The mixture A₅B₂C in a one-dimensional trap, with contact forces

Five bosons A of mass 1, two bosons B of mass 6 and one particle C of mass 6 move in ℝ, each with p²/2m + ½mx² (ħ = ω = 1). A pair at distance r has V = 0.1δ(r) for AA, V = 0.2δ(r) for AB, V = 0.1δ(r) for AC, V = −0.2δ(r) for BB and V = 0.2δ(r) for BC. E is the ground-state energy.

Bounds, including those on the pairs' levels, are rounded outwards (lower ones down, upper ones up). The gap and percentages come from the printed numbers.

The total mass is 5 + 12 + 6 = 23. Post's identity makes H − 1/2 a sum of pair terms ½wp² + ½kr² + V, with k = mm′/23 and w = (m + m′)²/(23mm′). For gδ(r) the lowest level is η√(wk), where 2Γ(¾ − η/2)/Γ(¼ − η/2) = −γ and γ = g/(w³k)^¼.
pair | number | k | w | √(wk) | γ | η | level ≥
AA | 10 | 1/23 | 4/23 | 0.08696 | 0.8132 | 0.8401 | 0.0730
AB | 10 | 6/23 | 49/138 | 0.3043 | 0.6084 | 0.7733 | 0.2353
AC | 5 | 6/23 | 49/138 | 0.3043 | 0.3042 | 0.6527 | 0.1986
BB | 1 | 36/23 | 4/23 | 0.5217 | −0.66395 | 0.0113 | 0.0058
BC | 2 | 36/23 | 4/23 | 0.52174 | 0.66395 | 0.79242 | 0.4134
So E ≥ 0.5 + 10 × 0.0730 + 10 × 0.2353 + 5 × 0.1986 + 0.0058 + 2 × 0.4134 = 5.4086.

The internal kinetic energy of A₅ and B₂ can be reshared, since any normalized mix of pᵢ − P/N, pⱼ − P′/N′ and two species' relative momentum is conjugate to r, with P and P′ their total momenta. A share s from N bosons of total mass M gives like pairs w = 4s/M, and n unlike pairs √w = Σ√(s(N − 1)²/Mn) + √((M + M′)²/23MM′n). A gives 0.23 (was 5/23) to AA, 0.52 (was 12/23) to AB and 0.25 (was 6/23) to AC; B gives 0.11 (was 5/23) to AB, 0.76 (was 12/23) to BB and 0.13 (was 6/23) to BC (50 ms to optimize).
pair | w, rounded down | √(wk) | γ | η | level ≥
AA | 0.23 × 4/5 ≥ 0.18400 | 0.08944 | 0.7795 | 0.8298 | 0.0742
AB | [√(0.52 × 8/25) + √(0.11 × 1/120) + √(289/13800)]² ≥ 0.33978 | 0.2977 | 0.6288 | 0.7804 | 0.2323
AC | [√(0.25 × 16/25) + √(121/3450)]² ≥ 0.34489 | 0.29995 | 0.3109 | 0.65570 | 0.1966
BB | 0.76 × 1/3 ≥ 0.25333 | 0.62970 | −0.50075 | 0.15495 | 0.0975
BC | [√(0.13 × 1/24) + √(9/92)]² ≥ 0.14928 | 0.48338 | 0.74453 | 0.81880 | 0.3957
Now E ≥ 0.5 + 10 × 0.0742 + 10 × 0.2323 + 5 × 0.1966 + 0.0975 + 2 × 0.3957 = 5.4369.

From above take exp(−½Σar²), with a = 0.028 for AA, 0.19 for AB, 0.23 for AC, 2.3 for BB and 1.1 for BC. A pair has ⟨r²⟩ = (1/2)R and ⟨δ⟩ = 1/√(πR), where R is its resistance in a network of conductances a. Modes within A have stiffness 5 × 0.028 + 2 × 0.19 + 1 × 0.23 = 0.75 and within B have stiffness 5 × 0.19 + 2 × 2.3 + 1 × 1.1 = 6.65. Energies are rounded up.
pair | R | (1/4)a(1/m + 1/m′) | (1/4)kR | ⟨V⟩ | all such pairs
AA | 2/0.75 ≈ 2.667 | 0.01400 | 0.02899 | 0.03455 | 0.77540
AB | (4/5)/0.75 + (1/2)/6.65 + 1/2.655 ≈ 1.5185 | 0.05542 | 0.09904 | 0.09157 | 2.46030
AC | (4/5)/0.75 + 1/2.1695 ≈ 1.5276 | 0.06709 | 0.09963 | 0.04565 | 1.06185
BB | 2/6.65 ≈ 0.30075 | 0.19167 | 0.11769 | −0.20575 | 0.10361
BC | (1/2)/6.65 + 1/2.9164 ≈ 0.41808 | 0.09167 | 0.16360 | 0.17452 | 0.85958
With the centre of mass, E ≤ 5.7608.

So 5.4369 ≤ E ≤ 5.7608. The gap 0.3239 is 16% of the trial state's Σ|⟨V⟩| = 2.04, and resharing closed 8% of Post's. Gaussians of the unrounded widths overshoot the reshared levels by totals of 0.0659 for AA, 0.1425 for AB, 0.0256 for AC, 0.0250 for BB and 0.0634 for BC, leaving 0.0015 for the trial state's extra kinetic energy and rounding. Repulsion wins, as E is above the free 4.

Changing only AB gives:
V for AB | A's share to AB | Post | reshared | upper
−0.2δ(r) | 0.74 | 3.244 | 3.359 | 3.762
0.1δ(r) | 0.51 | 5.041 | 5.069 | 5.293
0.4δ(r) | 0.59 | 5.933 | 5.962 | 6.646